Relaxation rate of a facilitated spin chain with a softened constraint

In equilibrium the sites of an infinite chain independently hold 0 or 1, with probabilities 1/4 and 3/4. Site i is redrawn at rate 1 if at least one of the sets {i − 1, i + 1}, {i − 1, i + 2} and {i − 2, i + 1, i + 2} holds only 1's, and at rate 1/20 otherwise. Bound the generator's gap Δ.

All bounds are rounded outwards (lower ones down, upper ones up). The percentage width comes from the printed bounds, as does the percentage after “at least”, which is rounded down.

Minus the generator is H = Σhᵢ, where hᵢ = g(1 − average over site i), and the rate g depends on the context, which is written with a dot for that site. Comparison with independent sites gives Δ ≥ 1/20.

On 2 free sites (in parentheses) between fixed ones, the slowest blocks of H are
00(00,01,10,11)00 (and 1 more with this spectrum): [[6,−3,−3,0], [−1,4,0,−3], [−1,0,4,−3], [0,−1,−1,2]]/80, eigenvalues 0, 1/20 (×2), 1/10
00(00,01,10,11)01 (and 5 more with this spectrum): [[6,−3,−3,0], [−1,4,0,−3], [−1,0,61,−60], [0,−1,−20,21]]/80, characteristic polynomial x(20x − 1)(1600x² − 1760x + 141), eigenvalues 0, 1/20, (22 − 7√7)/40, (22 + 7√7)/40
01(00,01,10,11)01 (and 3 more with this spectrum): [[6,−3,−3,0], [−1,61,0,−60], [−1,0,61,−60], [0,−20,−20,40]]/80, characteristic polynomial x(80x − 61)(80x² − 107x + 8), eigenvalues 0, 0.0795, 61/80, 1.26
01(00,01,10,11)10 (and 1 more with this spectrum): [[63,−3,−60,0], [−1,61,0,−60], [−20,0,80,−60], [0,−20,−20,40]]/80, characteristic polynomial x(x − 1)(80x² − 164x + 65), eigenvalues 0, (41 − √381)/40, 1, (41 + √381)/40

On 3 free sites, the slowest blocks of H are
00(000,001,010,011,100,101,110,111)00: [[9,−3,−3,0,−3,0,0,0], [−1,7,0,−3,0,−3,0,0], [−1,0,7,−3,0,0,−3,0], [0,−1,−1,5,0,0,0,−3], [−1,0,0,0,7,−3,−3,0], [0,−1,0,0,−1,62,0,−60], [0,0,−1,0,−1,0,5,−3], [0,0,0,−1,0,−20,−1,22]]/80, characteristic polynomial x(20x − 1)²(10x − 1)²(64000x³ − 80000x² + 15440x − 751), eigenvalues 0, 1/20 (×2), 0.0787, 1/10 (×2), 0.145, …
00(000,001,010,011,100,101,110,111)01: [[9,−3,−3,0,−3,0,0,0], [−1,7,0,−3,0,−3,0,0], [−1,0,64,−60,0,0,−3,0], [0,−1,−20,24,0,0,0,−3], [−1,0,0,0,7,−3,−3,0], [0,−1,0,0,−1,62,0,−60], [0,0,−1,0,−1,0,62,−60], [0,0,0,−1,0,−20,−20,41]]/80, eigenvalues 0, 1/20, 0.0758, 0.0939, 0.134, …

A short certificate, checked exactly, is M = 0.6{h₁,h₂} + 0.4{h₂,h₃} + {h₁,h₃} + ΣᵢΣ_P aᵢ(P) g(P) Pᵢ ≥ 0, where h = Σg(P) P, with one projector P for each context:
context | g | a₁, a₂, a₃ | g − Σa
00·00 | 1/20 | −0.03, 0, 0 | 0.08
00·01 | 1/20 | 0.01, 0, −0.04 | 0.08
00·10 | 1/20 | 0.02, −0.04, −0.01 | 0.08
00·11 | 1/20 | 0, −0.03, 0 | 0.08
01·00 | 1/20 | −0.06, 0.02, 0.01 | 0.08
01·01, 11·01 | 1 | 0.3, 0.4, 0.22 | 0.08
01·10 | 1 | 0, 0.5, 0.42 | 0.08
01·11 | 1 | 0.2, 0.4, 0.32 | 0.08
10·00, 11·00 | 1/20 | −0.05, 0.02, 0 | 0.08
10·01 | 1/20 | 0.02, −0.02, −0.03 | 0.08
10·10 | 1/20 | 0.9, 0.3, −1.23 | 0.08
10·11 | 1 | 0.8, 0, 0.12 | 0.08
11·10 | 1 | 0, 0.6, 0.32 | 0.08
11·11 | 1 | 0.4, 0.2, 0.32 | 0.08
The anticommutators have total weight 1 at each distance up to 2, as in H², and farther terms commute and have products ≥ 0. So the translates of M add up to at most H² − 0.08H, and Δ ≥ 0.08.

Upper bounds. A test function Σₓe^(ikx)uₓ gives Δ ≤ f/S, its Dirichlet form over its variance, per site. Below, [w] is 1 where the string w occurs and 0 elsewhere. For u = [000] at k = 0, f sums probability × rate × |change|² over one direction of each move that contributes: 00(1→0)00 3/1024 × 1/80 × 9; 00(1→0)01 9/1024 × 1/80 × 4; 00(1→0)1 9/256 × 1/80 × 1; 10(1→0)00 9/1024 × 1/80 × 4; 10(1→0)01 27/1024 × 1/80 × 1; 1(1→0)00 9/256 × 1/80 × 1. S is the Fourier sum of the covariances at all distances, and both come from unrounded values. The best few distinct bounds from each length of string, with k the best multiple of π/2 or π/3 for each u:
u | mean | covariance at distance 0, 1, … | k | S | f | Δ ≤
[0] | 1/4 | 3/16 | 0 | 3/16 | 0.1534 | 0.819
[00] | 1/16 | 15/256, 3/256 | 0 | 21/256 | 0.0497 | 0.606
[01] | 3/16 | 39/256, −9/256 | π | 57/256 | 771/4096 | 257/304
[000] | 1/64 | 63/4096, 15/4096, 3/4096 | 0 | 99/4096 | 99/40960 | 1/10
[101] | 9/64 | 495/4096, −81/4096, 27/4096 | π | 711/4096 | 0.1535 | 0.885
[0001] | 3/256 | 759/65536, −9/65536, −9/65536, −9/65536 | 0 | 705/65536 | 0.00118 | 0.110
[10001] | 9/1024 | 0.00871, −0.0000772, −0.0000772, −0.0000772, … | π | 0.00892 | 0.00121 | 0.136
[100001] | 9/4096 | 0.00219, −4.83×10⁻⁶, −4.83×10⁻⁶, −4.83×10⁻⁶, … | π/3 | 0.00221 | 0.000385 | 0.175
Optimizing u on 2, 3, 7, 9 sites (2, 4, 64, 256 parameters, 0.4 s) gives Δ ≤ 0.592, 0.09885, 0.0980540, 0.0980539 at k = 0.

Lower bounds. Let εₘ be the least nonzero level of m consecutive terms with the worst fixed boundary. Terms more than 2 apart commute, so their products are ≥ 0, and ‖h‖ ≤ 1. Squaring the block and adding its translates, as Knabe did, then gives Δ ≥ (mεₘ − 2²)/(m − 2), which no length below makes positive. More flexibly, a semidefinite program makes Σᵢⱼhᵢhⱼ/(m − |i − j|) − γΣhᵢ/m + Y⊗1 − 1⊗Y ≥ 0 on the block, where Y acts on the excited states of m − 1 terms, within each class of strings that they connect. Over all translates Y cancels and only distant products are missing, so H² ≥ γH and Δ ≥ γ.
m | largest matrix | εₘ ≥ | that boundary | unknowns in Y | γ | seconds
3 | 8 | 1/20 | 00…00 | 96 | 0.0964 | 0.07
4 | 16 | 1/20 | 00…00 | 448 | 0.098011 | 0.1
5 | 32 | 1/20 | 00…00 | 1920 | 0.0980497 | 2
6 | 64 | 1/20 | 00…00 | – | not run | 0.03
7 | 128 | 0.049999 | 00…00 | – | not run | 0.1
8 | 256 | 0.049999 | 00…00 | – | not run | 0.5

What mattered at m = 5. Each version of that inequality is limited by a worst block state (uncertified), whose products at distance 0, 1, … add up to about the best γ, in units of its energy. With Y = 0 it has 50, ≈0, ≈0, ≈0, 50% of its energy on successive terms (averaged over degenerate states), whereas Y forces equal shares.
version | % of its energy in the leading contexts | products by distance | γ
Y = 0 | 00·11: 28.1, 11·00: 28.1, 00·01: 9.4, 10·00: 9.4, the rest: 25.0 | 0.0500, ≈0, ≈0, ≈0, ≈0 | 0.0499
no products beyond distance 2 | 10·01: 19, 00·11: 16, 11·00: 16, 10·00: 14, the rest: 35 | 0.0640, 0.0254, 0.0074 | 0.0967
full | 10·01: 18, 10·00: 15, 00·01: 15, 00·11: 15, the rest: 37 | 0.0623, 0.0267, 0.0082, 0.0008, ≈0 | 0.0980497

So 0.0980497 ≤ Δ ≤ 0.0980539, a width of 0.0043% of the upper bound. The level ε₈ ≤ 0.050001, with 50, ≈0, ≈0, ≈0, ≈0, ≈0, ≈0, 50% of its energy on successive terms (averaged over its degenerate states), lies at least 49% below Δ: the ends put it inside the bulk gap.